The Neumann gap of a polyomino of 18 squares

· · · A B · ·
· · · · C D ·
· · · · E · ·
· · F · G · ·
H · I J K L M
N O P · Q · ·
· R · · · · ·

With ∂ψ/∂n = 0 on the boundary of these 18 unit squares, the continuum −∇² has λ₁ = 0. Bound λ₂. Does the Payne–Weinberger bound for convex regions survive?

Bounds are rounded outwards (lower ones down, upper ones up). Widths and ratios come from the printed bounds.

Let m be the mean of ψ on a square. Over adjacent pairs, Σ(m − m′)² ≤ ∫|∇ψ|², and the variance within the squares is at most ∫|∇ψ|²/π². Adding the variances between and within them gives 1/λ₂ ≤ 1/a + 1/π², where a is the gap of the squares' graph Laplacian.

The graph is a tree. Join every pair of squares by its path. By Cauchy–Schwarz, 18/a is at most the largest total length of the paths through one link.

link | smaller side | sizes | each side's summed distances to it | total length
JK | FHIJNOPR | 8, 10 | 21, 23 | 8×10 + 10×21 + 8×23 = 474
IJ | FHINOPR | 7, 11 | 14, 33 | 7×11 + 11×14 + 7×33 = 462
GK | ABCDEG | 6, 12 | 13, 33 | 6×12 + 12×13 + 6×33 = 426
EG | ABCDE | 5, 13 | 8, 45 | 5×13 + 13×8 + 5×45 = 394
IP | HNOPR | 5, 13 | 8, 45 | 5×13 + 13×8 + 5×45 = 394
CE | ABCD | 4, 14 | 4, 58 | 4×14 + 14×4 + 4×58 = 344
OP | HNOR | 4, 14 | 4, 58 | 4×14 + 14×4 + 4×58 = 344
BC | AB | 2, 16 | 1, 73 | 2×16 + 16×1 + 2×73 = 194
NO | HN | 2, 16 | 1, 73 | 2×16 + 16×1 + 2×73 = 194
KL | LM | 2, 16 | 1, 49 | 2×16 + 16×1 + 2×49 = 146
AB | A | 1, 17 | 0, 89 | 17 + 89 = 106
HN | H | 1, 17 | 0, 89 | 17 + 89 = 106
CD | D | 1, 17 | 0, 75 | 17 + 75 = 92
OR | R | 1, 17 | 0, 75 | 17 + 75 = 92
LM | M | 1, 17 | 0, 65 | 17 + 65 = 82
FI | F | 1, 17 | 0, 57 | 17 + 57 = 74
KQ | Q | 1, 17 | 0, 51 | 17 + 51 = 68

So a ≥ 3/79 and λ₂ ≥ 0.0378. The Laplacian has the diagonal (1, 2, 3, 1, 2, 1, 2, 1, 3, 2, 4, 2, 1, 2, 3, 2, 1, 1). With 0.0538 taken off it, the pivots are 0.946, 0.889, 1.82, 0.397, 0.639, 0.946, 0.381, 0.946, 1.89, 1.42, 0.615, 0.321, −2.17, 0.889, 1.82, 0.944, 2.34, 0.00050. Only M's is negative, so a > 0.0538 and λ₂ ≥ 0.0535. From above, try a bilinear ψ with these corner values:

  ·   ·   ·  21  21  20   ·   ·
  ·   ·   ·  21  20  19  18   ·
  ·   ·   ·   ·  15  16  18   ·
  ·   ·  −8  −9   9   9   ·   ·
−18 −18  −9  −7   1   3   2   2
−18 −17 −12  −8  −1   1   2   2
−17 −16 −14 −12   0   0   ·   ·
  · −16 −16   ·   ·   ·   ·   ·

Summed from A to R, ∫|∇ψ|² = (4 + 12 + 100 + 24 + 256 + 12 + 304 + 4 + 82 + 352 + 48 + 10 + 0 + 12 + 84 + 112 + 10 + 16)/6 = 721/3, ∫ψ² = (15502 + 14406 + 11074 + 11352 + 5530 + 2454 + 1240 + 11344 + 2956 + 682 + 60 + 148 + 144 + 10410 + 7872 + 4816 + 4 + 8656)/36 = 54325/18 and ∫ψ = 5/4. Without its mean, ψ gives λ₂ ≤ 0.0797. On triangles of diameter h, Crouzeix–Raviart elements with Liu's correction, and conforming linear ones, give these lower and upper bounds:

h | edges | lower | upper | width/upper | time
1 | 127 | 0.0611 | 0.0802 | 24% | 10 ms
1/2 | 470 | 0.0658 | 0.0736 | 11% | 20 ms
1/4 | 1804 | 0.0679 | 0.0711 | 4.5% | 50 ms
1/8 | 7064 | 0.0688 | 0.0701 | 1.9% | 0.3 s (also bounding λ₃ to λ₆)

The farthest corners are 4 apart across and 7 in height. For a convex region, Payne and Weinberger would give λ₂ ≥ π²/65 ≥ 0.1518. Here that is false: it is 2.17 times the upper bound 0.0701, and the bilinear trial state already refutes it.